The first gap of a non-separable two-dimensional optical lattice, without searching the zone

An atom in the infinite continuum has H = −(∂x² + 1.5∂y²) + V, of period 2π in each coordinate, with

V = −0.8 C₁ − 0.6 C₂ − 0.2 C₃ + 0.1 C₄ + 0.3 C₅
C₁ = cos x
C₂ = cos y
C₃ = cos 2x
C₄ = cos x cos y
C₅ = cos 2x cos y

All quantities are dimensionless, and Eₙ(k) is the nth Bloch level. Bound Δ = min E₂(k) − max E₁(k).

Bounds are rounded outwards (lower ones down, upper ones up). Percentages and bounds on Δ come from the printed numbers.

First compare with separable potentials. For factors in [−1, 1], a product falls short of 1 by at most the sum of their shortfalls, and is at most the mean of their squares. Both bounds are exact at the origin:

−1 + cos x + cos y ≤ C₄ ≤ 1/2 + (1/4) cos 2x + (1/4) cos 2y
−1 + cos 2x + cos y ≤ C₅ ≤ 1/2 + (1/4) cos 4x + (1/4) cos 2y
V ≥ V₋ = −0.4 − 0.7 cos x + 0.1 cos 2x − 0.2 cos y
V ≤ V₊ = 0.2 − 0.8 cos x − 0.175 cos 2x + 0.075 cos 4x − 0.6 cos y + 0.1 cos 2y

Their bands are sums of one-dimensional bands, whose edges are periodic or antiperiodic levels. Leaving out the constants:

axis | V₋: band 1 starts above | V₋: band 2 starts above | V₊: band 1 ends below
x | −0.198 | 0.507 | −0.249
y | −0.014 | 0.471 | 0.057

So E₁ ≤ 0.2 − 0.249 + 0.057 = 0.008 and, exciting along y, E₂ ≥ −0.4 − 0.198 + 0.471 = −0.127. These bounds overlap, so they don't decide whether there is a gap.

Next put walls at x, y = ±π. Every Bloch state is allowed by free (Neumann) walls, and every state within hard (Dirichlet) walls obeys any Bloch condition. So at all k, E₂ is at least the second free level N₂, and E₁ at most the first hard level D₁. The box's states separate by parity. Term by term V ≥ −(0.8×1 + 0.6×1 + 0.2×1 + 0.1×1 + 0.3×1) = −2, and subdividing the cell proves V ≥ v = −1.21.

The factor cosⁿ(x/2) vanishes on the walls, and has ⟨−∂x²⟩ = n²/(8n − 4) and ⟨cos hx⟩ = n!²/[(n − h)!(n + h)!]. The product with n = 2 and 1 has kinetic energy 1/3 + 3/8, and ⟨C₁⟩ = 2/3, ⟨C₂⟩ = 1/2, ⟨C₃⟩ = 1/6, ⟨C₄⟩ = 1/3 and ⟨C₅⟩ = 1/12. So D₁ ≤ −0.100.

N₂ is the least of the second all-even free level and the other parities' lowest ones. To see how one is bounded, take the lowest that is odd only in y.

function | kinetic energy t | mean square
f₁ = sin(y/2) | 0.375 | 1/2
f₂ = cos x sin(y/2) | 1.375 | 1/4
f₃ = sin(3y/2) | 3.375 | 1/2
f₄ = cos 2x sin(y/2) | 4.375 | 1/4
f₅ = cos x sin(3y/2) | 4.375 | 1/4
f₆ = cos 2x sin(3y/2) | 7.375 | 1/4
f₇ = cos 3x sin(y/2) | 9.375 | 1/4
f₈ = cos 3x sin(3y/2) | 12.375 | 1/4

C₁f₁ = f₂
C₂f₁ = −(1/2) f₁ + (1/2) f₃
C₃f₁ = f₄
C₄f₁ = −(1/2) f₂ + (1/2) f₅
C₅f₁ = −(1/2) f₄ + (1/2) f₆
Vf₁ = 0.3 f₁ − 0.85 f₂ − 0.3 f₃ − 0.35 f₄ + 0.05 f₅ + 0.15 f₆
C₁f₂ = (1/2) f₁ + (1/2) f₄
C₂f₂ = −(1/2) f₂ + (1/2) f₅
C₃f₂ = (1/2) f₂ + (1/2) f₇
C₄f₂ = −(1/4) f₁ + (1/4) f₃ − (1/4) f₄ + (1/4) f₆
C₅f₂ = −(1/4) f₂ + (1/4) f₅ − (1/4) f₇ + (1/4) f₈
Vf₂ = −0.425 f₁ + 0.125 f₂ + 0.025 f₃ − 0.425 f₄ − 0.225 f₅ + 0.025 f₆ − 0.175 f₇ + 0.075 f₈

Orthogonal to f₁ and f₂, H ≥ t + v ≥ 3.375 − 1.21 = 2.165. So E = 0.25 is a lower bound if the Schur complement of H − E on f₁ and f₂ is nonnegative. Each other function lowers that by at most the product of its couplings over t + v − E, which leaves 1/2 × [[a, b], [b, c]], with
a = 0.425 − 0.09/1.915 − 0.0625/2.915 − 0.01125/5.915 ≥ 0.354
c = 0.625 − 0.000625/1.915 − 0.115625/2.915 − 0.0003125/5.915 − 0.0153125/7.915 − 0.0028125/10.915 ≥ 0.582
|b| = |−0.425 + 0.0075/1.915 − 0.06875/2.915 − 0.001875/5.915| ≤ 0.445
As a > 0 and ac ≥ b², this level is at least 0.25. That is above the −0.127 from V₋.

In large bases of sines and cosines, Ritz's method and a Schur complement, with V ≥ −1.21 on the omitted functions, give:

walls | first function | its energy | lowest level | second level
free | 1 | 0 | [−0.376, −0.375] | [1.019, 1.020]
free | sin(y/2) | 0.675 | [0.29450, 0.29451] | –
free | sin(x/2) | 0.65 | [0.446, 0.447] | –
free | sin(x/2) sin(y/2) | 1.35 | [1.258, 1.259] | –
hard | cos(x/2) cos(y/2) | −0.05 | [−0.13652, −0.13651] | –

So N₂ ≥ 0.29450, from the sin(y/2) level, D₁ ≤ −0.13651, and Δ ≥ 0.43101. Conversely, E₂ ≤ 0.29451 at k = (0, 1/2) and E₁ ≥ −0.13652 at (1/2, 1/2), so Δ ≤ 0.43103. Reflected in the walls, a box's states are Bloch states, and here the walls lose nothing within the precision. Smaller bases, with at least one function for each level, fall short of that upper bound on Δ as follows.

kinetic energy up to | free functions | N₂ ≥ | D₁ ≤ | Δ ≥ | relative shortfall | time
1 | 5 | −0.26 | −0.04 | −0.22 | 151% | 8 ms
2.5 | 10 | 0.26 | −0.04 | 0.30 | 30% | 15 ms
5 | 17 | 0.2941 | −0.1349 | 0.4290 | 0.47% | 8 ms
10 | 33 | 0.29448 | −0.13648 | 0.43096 | 0.016% | 8 ms
20 | 60 | 0.29450 | −0.13651 | 0.43101 | 0.0046% | 10 ms

Moving one pair of walls to 0 and 2π gives N₂ ≥ −0.331 and D₁ ≤ 0.591 for x; N₂ ≥ −0.188 and D₁ ≤ 0.328 for y. Each of these fails to separate the bands.